Bounds on the spread of a 7σ hole in AlP

AlP has a bond of 2.08 Å, with z pointing from Al to P. Ĥ is the Coulomb Hamiltonian of 8 electrons (20 more are frozen) in 9 orbitals: 7σ² 8σ² 3π⁴ of Hartree–Fock (RHF) in cc-pVTZ, and the span of their 5 most occupied MP2 natural virtuals. Its rounded integrals define a finite-basis problem, not the continuum one. Energies are in eV, with totals counted from E(RHF) = −582.550 Eh. The Fock levels are 7σ −19.98 (80% on P), 8σ −10.77 (66% on Al), 3π −8.05 (79% on P), 9σ −0.41 (56% on P), 4π 4.11 (68% on Al) and 1δ 12.80. Percentages are uncertified weights of orbitals on atoms and, below, of vectors in excitations i → a of the RHF determinant (only the largest are listed).

ψ is the lowest of 1380 ¹A₁ states (in C₂v). An electron is suddenly removed from 7σ. Bound the probability F(t) that the ion is left less than t above ψ, from k Lanczos steps on the normalized hole state. Their diagonal and off-diagonal elements a_k and b_k are fixed by its first 2k energy moments (ψ comes from an untimed, verified diagonalization). Bounds are rounded outwards. Widths are taken from the printed bounds; other table entries, intermediate steps and diagnostics use unrounded values.

The 7σ spin orbital has occupation 0.9938, and its hole spreads over 1536 ²A₁ states with mean a₁ = 19.992, against Koopmans' 19.98. The variance, b₁² = 4.841², is 22% 3π² → 1δ, 19% 7σ 8σ → 9σ and 18% 7σ 3π → 4π. By Cantelli, F(12) ≤ 4.841²/(4.841² + 7.992²) ≈ 0.269 and F(36) ≥ 16.008²/(4.841² + 16.008²) ≈ 0.916.

With a₂ = 25.709 and b₂ = 8.554, the orthonormal polynomials at t = 24 are p₁ = 4.008/4.841 = 0.8279 and p₂ = (−1.709×0.8279 − 4.841)/8.554 = −0.7313. So a line at 24 can hold at most 1/(1 + 0.8279² + 0.7313²) ≈ 0.451. It does so when the Lanczos matrix is extended to 3×3 with the diagonal element 24 − 8.554×0.8279/(−0.7313) ≈ 33.7, which gives the rounded weights 0.5305 at 15.9, 0.4504 at 24 and 0.0191 at 39.5. By the Chebyshev–Markov–Stieltjes inequalities, its weight below t, without and with that line, encloses the true one: F(24) is in [0.530, 0.981]. No gap is needed.

The chain goes on with (a, b) = (35.3, 12.5), (44.6, 15.8), …, and 32 steps take 100 ms. The table bounds F(t), and its last row the most that any cell of a fine partition of the energy axis can hold:
t | k = 1 | k = 2 | k = 4 | k = 8 | k = 16 | k = 32
12 | [0, 0.269] | [0, 0.125] | [0, 0.032] | [0, 0.007] | [0, 0.003] | [0, 0.001]
16 | [0, 0.596] | [0, 0.551] | [0.002, 0.530] | [0.060, 0.457] | [0.126, 0.389] | [0.174, 0.353]
18 | [0, 0.856] | [0.003, 0.833] | [0.185, 0.659] | [0.254, 0.591] | [0.320, 0.542] | [0.351, 0.521]
20 | [0, 1] | [0.155, 0.913] | [0.330, 0.785] | [0.381, 0.711] | [0.449, 0.627] | [0.524, 0.541]
22 | [0.146, 1] | [0.373, 0.953] | [0.423, 0.922] | [0.473, 0.877] | [0.517, 0.813] | [0.536, 0.761]
24 | [0.406, 1] | [0.530, 0.981] | [0.560, 0.971] | [0.631, 0.950] | [0.703, 0.930] | [0.780, 0.902]
28 | [0.732, 1] | [0.733, 1] | [0.832, 0.991] | [0.873, 0.980] | [0.904, 0.965] | [0.926, 0.955]
36 | [0.916, 1] | [0.957, 1] | [0.966, 1] | [0.977, 0.999] | [0.985, 0.997] | [0.990, 0.996]
any one line | ≤ 1 | ≤ 0.85 | ≤ 0.55 | ≤ 0.41 | ≤ 0.34 | ≤ 0.24

Diagonalization (uncertified) finds the main lines 0.15 at 14.40 (48% 8σ² → 9σ), 0.13 at 15.91 (29% 8σ 3π → 4π), 0.17 at 18.02 (43% 8σ 3π → 4π) and 0.16 at 21.83 (37% 8σ 3π → 4π). The widest interval left, at t = 22, is 0.17 eV from the line at 21.83. At k = 8, the moments prove that no state of the ion holds half of the 7σ hole, so the orbital picture fails for it.

For each hole, the same bounds on F at a window's two ends bound the weight in it:
hole | occupation | a₁ | b₁ | k | heaviest Ritz line | window | weight in it
7σ | 0.994 | 19.99 | 4.84 | 32 | 0.202 at 15.96 | 14 to 18 | [0.350, 0.520]
8σ | 0.932 | 11.76 | 3.25 | 32 | 0.927 at 11.25 | 9 to 13 | [0.963, 0.964]
3π | 0.959 | 8.69 | 3.79 | 32 | 0.923 at 7.79 | 6 to 10 | [0.923, 0.924]